TM gap above band 3 of a hexagonal photonic crystal of round rods, with plane group p3

Light in the plane of an infinite crystal obeys −∇²E = (2πν)² εE, for the field perpendicular to the plane, where ν is 1 over the vacuum wavelength. The cell is spanned by two unit vectors 120° apart. With centres in fractional coordinates, ε = 6 in discs of radius 0.15 centred at (0.3, 0.05), (3/4, 0.7) and (0.95, 1/4); and ε = 1 elsewhere. Bound max ν₃(k) and min ν₄(k) over the Brillouin zone.

Bounds, including that on |k|, are rounded outwards (lower ones down, upper ones up). So are the percentages that bound gap/midgap, which come from the printed bounds on ν.

Wave vectors are listed in the reciprocal basis, so exp(2πi G·r) is periodic for integers G = (h, j), and |G|² = (4/3)[h² + hj + j²]. The discs fill f = 3×π×0.15²/(√3/2) ≈ 0.24486 of the cell. So ε has mean 2.224 and Fourier coefficients 5 × f F S, where F = 2J₁(x)/x at x = 2π|G| × radius, and S is the mean of exp(−2πi G·r) over the centres. These are the first few, with each entry calculated from unrounded values:

G | G² | x | F | S | coefficient
(1, 0) | 4/3 | 1.09 | 0.859 | 0.214 + 0.119i | 0.225 + 0.125i
(1, 1) | 4 | 1.88 | 0.617 | −0.410 − 0.690i | −0.310 − 0.521i
(2, 0) | 16/3 | 2.18 | 0.514 | −0.333 + 0.392i | −0.210 + 0.247i
(1, 2) | 28/3 | 2.88 | 0.266 | −0.391 − 0.569i | −0.127 − 0.185i
(2, 1) | 28/3 | 2.88 | 0.266 | 0.103 − 0.317i | 0.034 − 0.103i
(3, 0) | 12 | 3.26 | 0.144 | 0.466 + 0.132i | 0.082 + 0.023i
(2, 2) | 16 | 3.77 | 0.013 | −0.103 + 0.317i | −0.002 + 0.005i

Write [g] for a function's matrix in the kept plane waves. Ritz's method, with [ε], gives upper bounds. By Cauchy–Schwarz, multiplication by a positive g is at least the operator that is [1/g]⁻¹ on those waves and 0 on the rest. Apply that to g = c − ε, with a constant c > 6. The omitted waves then decouple and see ε = c. So replacing [ε] by c − [1/g]⁻¹ gives lower bounds, so long as each omitted wave has |k + G|² ≥ cν².

Symmetry and time reversal leave 1/6 of the zone, a triangle with corners Γ = (0, 0), K′ = (2/3, −1/3) and K = (1/3, 1/3). There |k| ≤ 0.6667, so c = (least omitted |G| − 0.6667)²/0.88², rounded down, serves up to ν = 0.88. Where a coarse search puts the edges:

waves | next G² | c | ν₃ at Γ | ν₄ at M = (1/2, 0) | time
13 | 16/3 | 3.48 | ≤ 0.599, no lower bound | ≤ 0.809, no lower bound | 4 ms
43 | 52/3 | 15.7 | [0.5728, 0.5813] | [0.759, 0.779] | 8 ms
121 | 48 | 50.6 | [0.5795, 0.5808] | [0.7718, 0.7747] | 44 ms
349 | 388/3 | 148 | [0.58042, 0.58070] | [0.77356, 0.77405] | 0.6 s

With 349 waves, the symmetry points and corners have:

k | vacuum ν² | ν₃ | ν₄
Γ | 0, 4/3 (×6) | [0.580, 0.581] | [0.828, 0.829]
M = (1/2, 0) | 1/3 (×2), 1 (×2) | [0.550, 0.551] | [0.773, 0.775]
K′ | 4/9 (×3), 16/9 (×3) | [0.462, 0.463] | [0.825, 0.826]

The quadratic form is convex in k. So on a triangle, the top Ritz value in the centre's three lowest states is greatest at a corner, and bounds ν₃ from above. Five triangles give ν₃ ≤ 0.6136:

corners | its ν there
Γ, (1/3, −1/6), (1/6, 1/6) | 0.6136, 0.5748, 0.5747
(1/6, 1/6), (1/3, −1/6), (1/3, 1/12) | 0.5624, 0.5866, 0.5514
(1/6, 1/6), (1/3, 1/12), K | 0.5526, 0.5560, 0.4718
(1/3, −1/6), (1/2, 0), K | 0.6077, 0.5559, 0.5266
(1/3, −1/6), K′, (1/2, 0) | 0.5567, 0.4741, 0.5822

For ν₄, take the lower-bound form, replace it by its tangent in k at the centre, and add a large penalty, of rank three, on its own three lowest states there. The least eigenvalue is then at most ν₄², and concave in k, so it's least at a corner. Five triangles give ν₄ ≥ 0.7392:

corners | its ν there
Γ, (1/3, −1/6), (1/6, 1/6) | 0.8050, 0.7844, 0.7838
(1/6, 1/6), (1/3, −1/6), (1/3, 1/12) | 0.7977, 0.7771, 0.7799
(1/6, 1/6), (1/3, 1/12), K | 0.8033, 0.7774, 0.8076
(1/3, −1/6), (1/2, 0), K | 0.7471, 0.7655, 0.7667
(1/3, −1/6), K′, (1/2, 0) | 0.7962, 0.8081, 0.7392

Now bisect the worst cell repeatedly, each half keeping its parent's bound if that is better.

triangles | max ν₃ ≤ | min ν₄ ≥ | gap/midgap ≥ | time
1 + 1 | 0.6772 | 0.7090 | 4.5% | 0.2 s
5 + 5 | 0.6136 | 0.7392 | 18.5% | 1.5 s
20 + 20 | 0.5814 | 0.7697 | 27.8% | 7.5 s
80 + 80 | 0.5807 | 0.7735 | 28.4% | 27 s

So 0.5807 < ν < 0.7735 has no TM mode. Conversely ν₃ ≥ 0.58042 at Γ and ν₄ ≤ 0.77405 at M = (1/2, 0), which encloses both edges and limits the ratio to 28.6%. Before rounding, the cutoff's uncertainty in those two levels makes up nearly all of the enclosures' combined width. Those two Ritz states hold 92% and 52% of their electric energy where ε = 6.

TE modes fill this gap: band 3 runs from below 0.563 at K′ to above 0.878 at Γ.

With 151 waves and other sizes:

radius | max ν₃ | min ν₄
0.12 | [0.640, 0.644] | [0.858, 0.862]
0.14 | [0.597, 0.599] | [0.802, 0.806]
0.16 | [0.563, 0.566] | [0.739, 0.743]
0.18 | [0.537, 0.540] | [0.677, 0.682]

Raising ε anywhere lowers every frequency, so 0.644 < ν < 0.677 stays free of TM modes even if each radius errs independently by up to 0.03.